Which solvable potential comes closest to a Song–Lin-type potential for charmonium?

In the continuum in three dimensions, H = −0.625∇² + V(r), in GeV and GeV⁻¹, for two quarks of mass 1.6, with V(r) = −0.9/√r + 0.5√r. With n radial nodes, bound the levels (n = 0, ℓ = 1), (n = 1, ℓ = 0), (n = 1, ℓ = 1) and (n = 2, ℓ = 0) by pointwise comparison with solvable potentials. Errors, in brackets, are relative to the kinetic energy.

Bounds are rounded outwards (lower ones down, upper ones up). Errors and the gap come from the printed numbers.

Let U be V plus the centrifugal term. If U − W ≥ c everywhere, min–max puts each level above c plus W's level, and U − W ≤ c puts it below. Each c is proved in interval arithmetic, for rounded parameters. Only some of the forms tried are listed. On each side the last is the best, leaving aside any that barely improves on a simpler one. Errors are measured from the middle of the node count's interval.

For n = 0, ℓ = 1, U = −0.9/√r + 0.5√r + 1.25/r², and a validated node count gives 0.69239 < E < 0.69240, with a kinetic energy near 0.353.
- The Coulomb form, W = 0.625[s(s − 1)/r² − b/r], has the level 0.625[−b²/(2n + 2s)²]. With s = 2 and b = 2.95: W = 1.25/r² − 1.84375/r and U − W ≥ 0.9567, tightest at r ≈ 2.7. Adding 0.625[−(2.95/4)²] ≈ −0.3399 gives E ≥ 0.616 (22%).
- The Pöschl–Teller form, W = 0.625[α²s(s − 1)/sinh²(αr) − α²b(b + 1) sech²(αr)], has the level 0.625[−α²(b − s − 2n)²] if b > s + 2n. With α = 0.26, s = 1.71 and b = 4.47: W = 0.051295725/sinh²(0.26r) − 1.033050525 sech²(0.26r) and U − W ≥ 1.0023, tightest at r ≈ 1.6 and 4.0. Adding 0.625[−(0.26·2.76)²] ≈ −0.3218 gives E ≥ 0.680 (3.5%).
- From below, the search found no gain from moving s away from 2 in the Coulomb form.
- The oscillator form, W = 0.625[s(s − 1)/r² + b²r²], has the level 0.625[b(4n + 2s + 1)]. With s = 2 and b = 0.224: W = 1.25/r² + 0.03136r² and U − W ≤ 0.0715, tightest at r ≈ 3.3. Adding 0.625[0.224·5] ≈ 0.7000 gives E ≤ 0.772 (23%).
- The trigonometric Rosen–Morse form, W = 0.625[s(s − 1)α²/sin²(αr) − bα cot(αr)], has the level 0.625[−b²/(2n + 2s)² + α²(n + s)²] inside a wall at π/α. With α = 0.28, s = 2.42 and b = 3.25: W = 0.1683836/sin²(0.28r) − 0.56875 cot(0.28r) and U − W ≤ 0.69577, tightest at r ≈ 1.7 and 4.2. Adding 0.625[0.6776² − (3.25/4.84)²] ≈ 0.00515 gives E ≤ 0.7010 (2.4%).
- From above, the search found no gain from moving s away from 2 in the oscillator form.
The gap is 5.9%. This is how far the two best curves lie from U:
r | 1.2 | 2 | 3.1 | 4.4 | 6
probability inside r | 2% | 16% | 52% | 85% | 98%
Pöschl–Teller, below | 0.0204 | 0.0047 | 0.0060 | 0.0018 | 0.0472
trigonometric Rosen–Morse, above | 0.0220 | 0.0022 | 0.0040 | 0.0003 | 0.0365

For n = 1, ℓ = 0, U = −0.9/√r + 0.5√r, and a validated node count gives 0.8421 < E < 0.8422, with a kinetic energy near 0.373.
- Coulomb, with s = 1 and b = 2.95: W = −1.84375/r and U − W ≥ 0.9567, tightest at r ≈ 2.7. Adding 0.625[−(2.95/4)²] ≈ −0.3399 gives E ≥ 0.616 (61%).
- Pöschl–Teller, with α = 0.32, s = 0.78 and b = 4.32: W = −0.0109824/sinh²(0.32r) − 1.4708736 sech²(0.32r) and U − W ≥ 0.9343, tightest at r ≈ 0.55 and 4.6. Adding 0.625[−(0.32·1.54)²] ≈ −0.1518 gives E ≥ 0.782 (16%).
- Oscillator, with s = 1 and b = 0.169: W = 0.017850625r² and U − W ≤ 0.2751, tightest at r ≈ 4.6. Adding 0.625[0.169·7] ≈ 0.7394 gives E ≤ 1.015 (46%).
- Trigonometric Rosen–Morse, with α = 0.32, s = 1.4 and b = 2.33: W = 0.03584/sin²(0.32r) − 0.466 cot(0.32r) and U − W ≤ 0.6662, tightest at r ≈ 0.75 and 5.1. Adding 0.625[0.768² − (2.33/4.8)²] ≈ 0.2214 gives E ≤ 0.888 (12%).

For n = 1, ℓ = 1, U = −0.9/√r + 0.5√r + 1.25/r², and a validated node count gives 1.0721 < E < 1.0722, with a kinetic energy near 0.388.
- Coulomb, with s = 2 and b = 4.6: W = 1.25/r² − 2.875/r and U − W ≥ 1.2687, tightest at r ≈ 4.0. Adding 0.625[−(4.6/6)²] ≈ −0.3674 gives E ≥ 0.901 (44%).
- Pöschl–Teller, with α = 0.19, s = 1.65 and b = 6.98: W = 0.02419828125/sinh²(0.19r) − 1.256740275 sech²(0.19r) and U − W ≥ 1.3024, tightest at r ≈ 1.6 and 6.2. Adding 0.625[−(0.19·3.33)²] ≈ −0.2502 gives E ≥ 1.052 (5.2%).
- Oscillator, with s = 2 and b = 0.138: W = 1.25/r² + 0.0119025r² and U − W ≤ 0.4302, tightest at r ≈ 5.7. Adding 0.625[0.138·9] ≈ 0.7763 gives E ≤ 1.207 (35%).
- Trigonometric Rosen–Morse, with α = 0.22, s = 2.57 and b = 4.07: W = 0.122055725/sin²(0.22r) − 0.559625 cot(0.22r) and U − W ≤ 0.9063, tightest at r ≈ 1.6 and 6.4. Adding 0.625[0.7854² − (4.07/7.14)²] ≈ 0.1825 gives E ≤ 1.089 (4.3%).

For n = 2, ℓ = 0, U = −0.9/√r + 0.5√r, and a validated node count gives 1.1838 < E < 1.1839, with a kinetic energy near 0.406.
- Coulomb, with s = 1 and b = 4.54: W = −2.8375/r and U − W ≥ 1.2592, tightest at r ≈ 3.9. Adding 0.625[−(4.54/6)²] ≈ −0.3578 gives E ≥ 0.901 (70%).
- Pöschl–Teller, with α = 0.23, s = 0.76 and b = 6.76: W = −0.0060306/sinh²(0.23r) − 1.7343794 sech²(0.23r) and U − W ≥ 1.2386, tightest at r ≈ 0.56 and 6.7. Adding 0.625[−(0.23·2)²] ≈ −0.1323 gives E ≥ 1.106 (19%).
- Oscillator, with s = 1 and b = 0.121: W = 0.009150625r² and U − W ≤ 0.5358, tightest at r ≈ 6.7. Adding 0.625[0.121·11] ≈ 0.8319 gives E ≤ 1.368 (45%).
- Trigonometric Rosen–Morse, with α = 0.23, s = 1.64 and b = 3.25: W = 0.0347024/sin²(0.23r) − 0.4671875 cot(0.23r) and U − W ≤ 0.9326, tightest at r ≈ 0.94 and 7.5. Adding 0.625[0.8372² − (3.25/7.28)²] ≈ 0.3135 gives E ≤ 1.247 (16%).

By these comparisons, the step from (n = 0, ℓ = 1) up to (n = 1, ℓ = 0) is between 0.08 and 0.21, which proves their order.